Two-sided bounds on the π ionization energies of NH₂CHCHCHNH

C₃H₆N₂ is the planar all-trans zigzag NH₂–CH–CH–CH–NH, numbered 1 to 5 in that order. Its chain bonds lie in the yz plane at ±30° to +y, with the even atoms towards +z, and all its angles are 120°, with the zigzag continued by the H on N5. It has N1–C2 = 1.37, C2–C3 = 1.36, C3–C4 = 1.45, C4–N5 = 1.28, N–H = 1.01 and C–H = 1.09 Å. Ĥ is the Coulomb Hamiltonian of 6 π electrons (32 more are frozen) in 5 orbitals: π₁² π₂² π₃² of Hartree–Fock (RHF) in cc-pVDZ, and the 2 virtual π combinations closest to the STO-3G space. Its rounded integrals define a finite-basis problem, not the continuum one. Energies are in eV, with totals counted from E(RHF) = −225.969 Eh. The Fock levels are π₁ −13.98 (51% on N1), π₂ −11.89, π₃ −7.87 (39% on C3), π₄ 6.20 (36% on C2) and π₅ 10.72 (32% each on C3 and C4). Percentages are uncertified weights of orbitals on atoms and, below, of vectors in excitations i → a of the RHF determinant (only the largest are listed).

ψ is the lowest of 50 ¹A′ states (in Cs). Bound the vertical ionization energies I₁ ≤ I₂ ≤ …, counted within each symmetry, to ²A″ states of C₃H₆N₂⁺ in the same orbitals, with trial spaces of up to n + 1 holes and n particles (1h, 2h1p, …) and sharp floors under higher levels. Bounds are rounded outwards. Widths are taken from the printed bounds; other table entries, intermediate steps and diagnostics use unrounded values.

As exceptions, the intervals for I + ε and comparisons between bounds come from the printed numbers. In the tables, the Ritz value θ₁ is an upper bound, and so is rounded up.

A converged Temple bound fixes ψ's energy at −1.3325. Counted from there, Ritz values θ_j are upper bounds on I_j. Let W be the Gram matrix of their residuals, with W₁₁ = σ₁². Let β_m be level m + 1, rounded down after an untimed diagonalization and proved by a Cholesky factorization, so that I_(m+1) ≥ β_m. If θ_m < β_m, the eigenvalues of the m×m matrix θ_j δ_jk − W_jk/√((β_m − θ_j)(β_m − θ_k)) are lower bounds on I₁ to I_m (Lehmann; Temple for m = 1).

²A″ has 75 states, beginning with 90% π₃ hole, 69% π₂ hole, 72% π₁ hole and 57% π₃² → π₄, and β₁ = 10.96, β₂ = 12.58 and β₃ = 14.50. The bare π₃ hole has θ = 7.873 + 1.332, and 36% of its variance is from 2h1p terms; its largest part is 14% π₂ π₃ → π₄. At 3h2p, θ₁ = 7.713, θ₂ = 11.038, W₁₁ = 1.680, W₂₂ = 2.523 and |W₁₂| = 0.2011. Temple gives I₁ ≥ 7.713 − 1.680/(10.96 − 7.713) ≈ 7.19. For m = 2 the diagonal is 7.713 − 1.680/4.867 = 7.37 and 11.038 − 2.523/1.542 = 9.40, and the coupling 0.2011/√(4.867×1.542) = 0.0734, so I₁ ≥ 7.36 and I₂ ≥ 9.40.
space | size | ms | θ₁ | σ₁ | I₁ ≥ (m = 1) | I₁ ≥ (m = 2) | I₁ ≥ (m = 3) | I₂ without β₁ | I₃ without β₂
1h | 3 | 0.5 | 9.21 | 5.23 | −6.38 | – | – | ≤ 13.23 | ≤ 15.32
2h1p | 21 | 0.4 | 8.53 | 4.42 | 0.49 | −6.13 | −23.89 | [4.66, 11.69] | [7.10, 13.85]
3h2p | 54 | 0.7 | 7.72 | 1.30 | 7.19 | 7.36 | 7.45 | [9.93, 11.04] | [10.70, 12.75]
4h3p | 72 | 0.8 | 7.679 | 0.730 | 7.515 | 7.564 | 7.596 | [10.82, 10.98] | [12.07, 12.62]
At 4h3p, m = 3 is 2.0 times as tight as Temple. At 2h1p, m = 3 is 4.0 times looser than Temple.

The best bounds, including those from β, compare with Koopmans' theorem (ε is the Fock level, as rounded) as follows, for the distinct tabulated levels enclosed to within 2 eV:
state | largest part | I | width/I | Koopmans' −ε | I + ε
1 ²A″ | 90% π₃ hole | [7.596, 7.679] | 1.1% | 7.87 | [−0.274, −0.191]
2 ²A″ | 69% π₂ hole | [10.96, 10.98] | 0.18% | 11.89 | [−0.93, −0.91]
3 ²A″ | 72% π₁ hole | [12.58, 12.62] | 0.32% | 13.98 | [−1.40, −1.36]